Truncating the repulsion without losing the lower bound: BeCl at 1.78 Å (doublet), in 6-31G

BeCl, with its nuclei 1.78 Å apart along z. We keep 9 electrons in 16 localized ROHF/6-31G orbitals of the doublet, and freeze 12 core electrons. Filled in Hartree–Fock: 1 = σ(Be–Cl), 2 = sp(Cl), 3 = px(Cl), 4 = py(Cl). Half filled: 5 = sp(Be). Empty: 6 = px(Be), 7 = py(Be), 8 = σ*(Be–Cl). Outer (empty, and beyond the valence shells): 9–12 = s, px, py, pz on Be; 13–16 = s, px, py, pz on Cl.

H is the Hamiltonian in these orbitals, defined by its integrals rounded to doubles, and E₀ is its lowest doublet energy, in this finite basis and not the continuum. Energies are in millihartree, measured from the Hartree–Fock energy, rounded to −474.12647 hartree. Hartree–Fock means the solution that our iterations reach, which need not be the lowest. Bounds are proved, rounding errors included, and other numbers are only computed. The bounds are rounded outwards, and the windows between them come from the printed numbers. A solve can stop short of its optimum, usually by under 0.1 millihartree, so two solves of the same program can differ slightly.

A lower bound comes from a semidefinite program that writes H minus the bound as a sum of squares, plus terms that vanish at this electron number and spin. The P, Q and G conditions supply the squares O†O in which O is a sum of terms a_p a_q (P), of terms a†_p a†_q (Q), or of terms a†_p a_q and a constant (G). The T2′ condition supplies (C + u)†(C + u) + (C + v)(C + v)†, whose three-body parts cancel. Here C is a sum of cubic terms a†_p a_q a_r, and u and v are sums of single annihilators. We take the state with S_z = S, and use the terms of T2′ that change S_z by ½. The dual program minimizes the energy over one- and two-electron density matrices that give the vanishing terms a zero mean and no allowed square a negative one. No real state need have these relaxed density matrices.

An upper bound comes from a trial state, for which we try two or more choices of orbitals and starting point, suggested by a rough solve with T2′, and keep the most promising. Apart from the bound, we compute the state's second-order perturbation correction, from a random sample of its terms if there are too many to sum.

A selected-CI trial state of about 400,000 determinants in natural orbitals gives E₀ ≤ −62.95, and second-order perturbation theory would lower its energy by less than 0.01. P, Q and G give E₀ ≥ −75.17, so the window between the bounds is 12.22 wide. Adding T2′ gives E₀ ≥ −63.25, a window of 0.30.

Large calculations often approximate the integrals by a few factors, but simply dropping the rest could move the energy either way. Here is a truncation that can only lower it. As a matrix on the 16·17/2 = 136 pairs of orbitals, (pq|rs) is positive semidefinite, so it is a sum of products L_pq L_rs, with symmetric factors L. Let L̂ = Σ L_pq a†_p a_q, summed over spin. Each factor contributes ½L̂² to H, less a one-electron term that cancels the self-repulsion. We keep every one-electron term. But for all except the first k factors we replace ½L̂² by its tangent ℓL̂ − ½ℓ², which lowers H by the square ½(L̂ − ℓ)². We then bound what is left with P, Q, G and T2′.

With ℓ equal to the trial state's mean of L̂, the loss is, to first order, half the sum of the dropped factors' variances, unless the truncation brings another state down. Any orthogonal mixing of the factors gives the same integrals, so we compare four ways to choose them. For each we show some factors, with their largest elements L_pq in √hartree, and then truncate further and further.

Eigenvectors. Diagonalize the matrix (pq|rs) on ordered pairs, and take the largest eigenvalues first.
factor | largest elements | Σ L_pq² | variance in the trial state
1 | 0.71 at 1,1: σ(Be–Cl), σ(Be–Cl); 0.65 at 2,2; 0.64 at 3,3 | 4900 | 68
2 | 0.38 at 5,5: sp(Be), sp(Be); −0.35 at 2,2; 0.28 at 10,10 | 1400 | 240
3 | 0.29 at 1,1: σ(Be–Cl), σ(Be–Cl); −0.16 at 16,16; −0.16 at 2,2 | 480 | 130
5 | 0.22 at 4,1: py(Cl), σ(Be–Cl); 0.20 at 4,2; 0.17 at 15,13 | 430 | 66
20 | 0.10 at 12,12: outer pz(Be), outer pz(Be); −0.07 at 8,5; −0.06 at 6,6 | 81 | 33
24 | 0.06 at 8,6: σ*(Be–Cl), px(Be); 0.06 at 10,5; 0.05 at 12,10 | 57 | 26
27 | 0.07 at 14,3: outer px(Cl), px(Cl); −0.07 at 15,4; 0.05 at 14,14 | 37 | 20
Keeping the first k:
k | largest error in an integral | half the dropped variance in Hartree–Fock | in the trial state | E₀ ≥ | loss
99 | 4.5×10⁻⁴ | 0.0051 | 0.0050 | −63.25 | within rounding
77 | 0.024 | 0.22 | 0.22 | −63.46 | 0.21
56 | 1.5 | 3.9 | 3.9 | −67.20 | 3.95
38 | 2.4 | 16 | 17 | −79.91 | 16.66
27 | 8.2 | 72 | 73 | −136.68 | 73.43
17 | 21 | 190 | 190 | −262.30 | 199.05

Pivoted Cholesky. Each factor removes the largest remaining diagonal element (pq|pq).
factor | largest elements | Σ L_pq² | variance in the trial state
1 | 0.80 at 1,1: σ(Be–Cl), σ(Be–Cl); 0.59 at 3,3; 0.59 at 4,4 | 3900 | 110
2 | 0.61 at 2,2: sp(Cl), sp(Cl); 0.32 at 16,16; 0.29 at 3,3 | 1100 | 130
3 | 0.55 at 5,5: sp(Be), sp(Be); 0.37 at 6,6; 0.37 at 7,7 | 1400 | 92
5 | 0.27 at 3,2: px(Cl), sp(Cl); 0.16 at 14,13; 0.15 at 3,1 | 330 | 55
14 | 0.20 at 3,1: px(Cl), σ(Be–Cl); 0.08 at 8,6; 0.08 at 14,8 | 150 | 25
23 | 0.13 at 9,6: outer s(Be), px(Be); 0.11 at 10,5; 0.06 at 10,8 | 86 | 20
26 | 0.13 at 15,15: outer py(Cl), outer py(Cl); 0.06 at 14,14; 0.03 at 13,13 | 35 | 7.4
Keeping the first k:
k | largest error in an integral | half the dropped variance in Hartree–Fock | in the trial state | E₀ ≥ | loss
99 | 0.0022 | 0.013 | 0.012 | −63.26 | 0.01
77 | 0.098 | 0.46 | 0.46 | −63.70 | 0.45
56 | 1.6 | 14 | 14 | −77.39 | 14.14
38 | 7.1 | 50 | 51 | −114.24 | 50.99
27 | 13 | 140 | 140 | −203.23 | 139.98
17 | 25 | 300 | 290 | −358.67 | 295.42

Fluctuations in Hartree–Fock. Mix the factors so that their covariance matrix in Hartree–Fock is diagonal, and take the largest variance first. To break ties, we first add 10⁻⁴ times their overlap matrix Σ L_pq L′_pq.
factor | largest elements | Σ L_pq² | variance in the trial state
1 | 0.47 at 2,2: sp(Cl), sp(Cl); 0.38 at 3,3; 0.38 at 4,4 | 1500 | 360
2 | 0.33 at 5,5: sp(Be), sp(Be); 0.32 at 1,1; 0.31 at 6,6 | 1200 | 160
3 | 0.11 at 8,4: σ*(Be–Cl), py(Cl); 0.11 at 15,2; 0.10 at 11,9 | 190 | 100
5 | 0.27 at 2,2: sp(Cl), sp(Cl); −0.21 at 1,1; −0.11 at 16,2 | 260 | 110
15 | 0.08 at 3,2: px(Cl), sp(Cl); −0.08 at 16,3; −0.08 at 6,5 | 70 | 36
24 | 0.07 at 3,3: px(Cl), px(Cl); −0.07 at 4,4; 0.07 at 7,7 | 47 | 11
29 | 0.05 at 8,7: σ*(Be–Cl), py(Be); 0.05 at 12,11; 0.04 at 12,7 | 32 | 4.6
Keeping the first k:
k | largest error in an integral | half the dropped variance in Hartree–Fock | in the trial state | E₀ ≥ | loss
99 | 0.011 | under 0.001 | 0.0012 | −63.25 | within rounding
77 | 0.93 | under 0.001 | 0.052 | −63.30 | 0.05
56 | 9.7 | 0.0017 | 0.56 | −63.83 | 0.58
38 | 29 | 0.45 | 1.8 | −65.14 | 1.89
27 | 240 | 13 | 16 | −80.07 | 16.82
17 | 290 | 81 | 90 | −160.60 | 97.35

Fluctuations in the trial state. Do the same with their covariance in the trial state.
factor | largest elements | Σ L_pq² | variance in the trial state
1 | 0.47 at 2,2: sp(Cl), sp(Cl); 0.38 at 3,3; 0.38 at 4,4 | 1500 | 360
2 | 0.33 at 5,5: sp(Be), sp(Be); 0.31 at 1,1; 0.31 at 6,6 | 1200 | 160
3 | 0.27 at 2,2: sp(Cl), sp(Cl); −0.21 at 1,1; −0.11 at 16,2 | 270 | 110
5 | 0.12 at 3,2: px(Cl), sp(Cl); −0.11 at 14,2; −0.11 at 8,3 | 190 | 100
16 | 0.27 at 2,2: sp(Cl), sp(Cl); 0.26 at 1,1; 0.23 at 16,16 | 540 | 36
19 | 0.08 at 9,6: outer s(Be), px(Be); −0.06 at 3,1; 0.06 at 10,8 | 85 | 22
28 | 0.09 at 1,1: σ(Be–Cl), σ(Be–Cl); −0.06 at 6,6; −0.06 at 7,7 | 62 | 7.0
Keeping the first k:
k | largest error in an integral | half the dropped variance in Hartree–Fock | in the trial state | E₀ ≥ | loss
99 | 0.012 | under 0.001 | under 0.001 | −63.24 | within rounding
77 | 3.3 | 0.0041 | 0.014 | −63.26 | 0.01
56 | 8.0 | 0.072 | 0.19 | −63.44 | 0.19
38 | 69 | 0.57 | 1.6 | −64.93 | 1.68
27 | 230 | 13 | 16 | −79.80 | 16.55
17 | 280 | 81 | 90 | −158.60 | 95.35

The point ℓ can matter too. Any other choice adds ½ Σ (⟨L̂⟩ − ℓ)² to the first-order loss. Keeping 56 eigenvectors:
ℓ for each factor | that addition, in the trial state | E₀ ≥ | loss
its mean in the trial state | 0 | −67.20 | 3.95
its mean in Hartree–Fock | 0.0014 | −67.20 | 3.95
0 | 0.61 | −67.81 | 4.56

Among these tries, the fewest factors that still beat P, Q and G on the whole H are 38 for Hartree–Fock fluctuations, 38 for trial-state fluctuations, 56 for eigenvectors and 77 for Cholesky factors.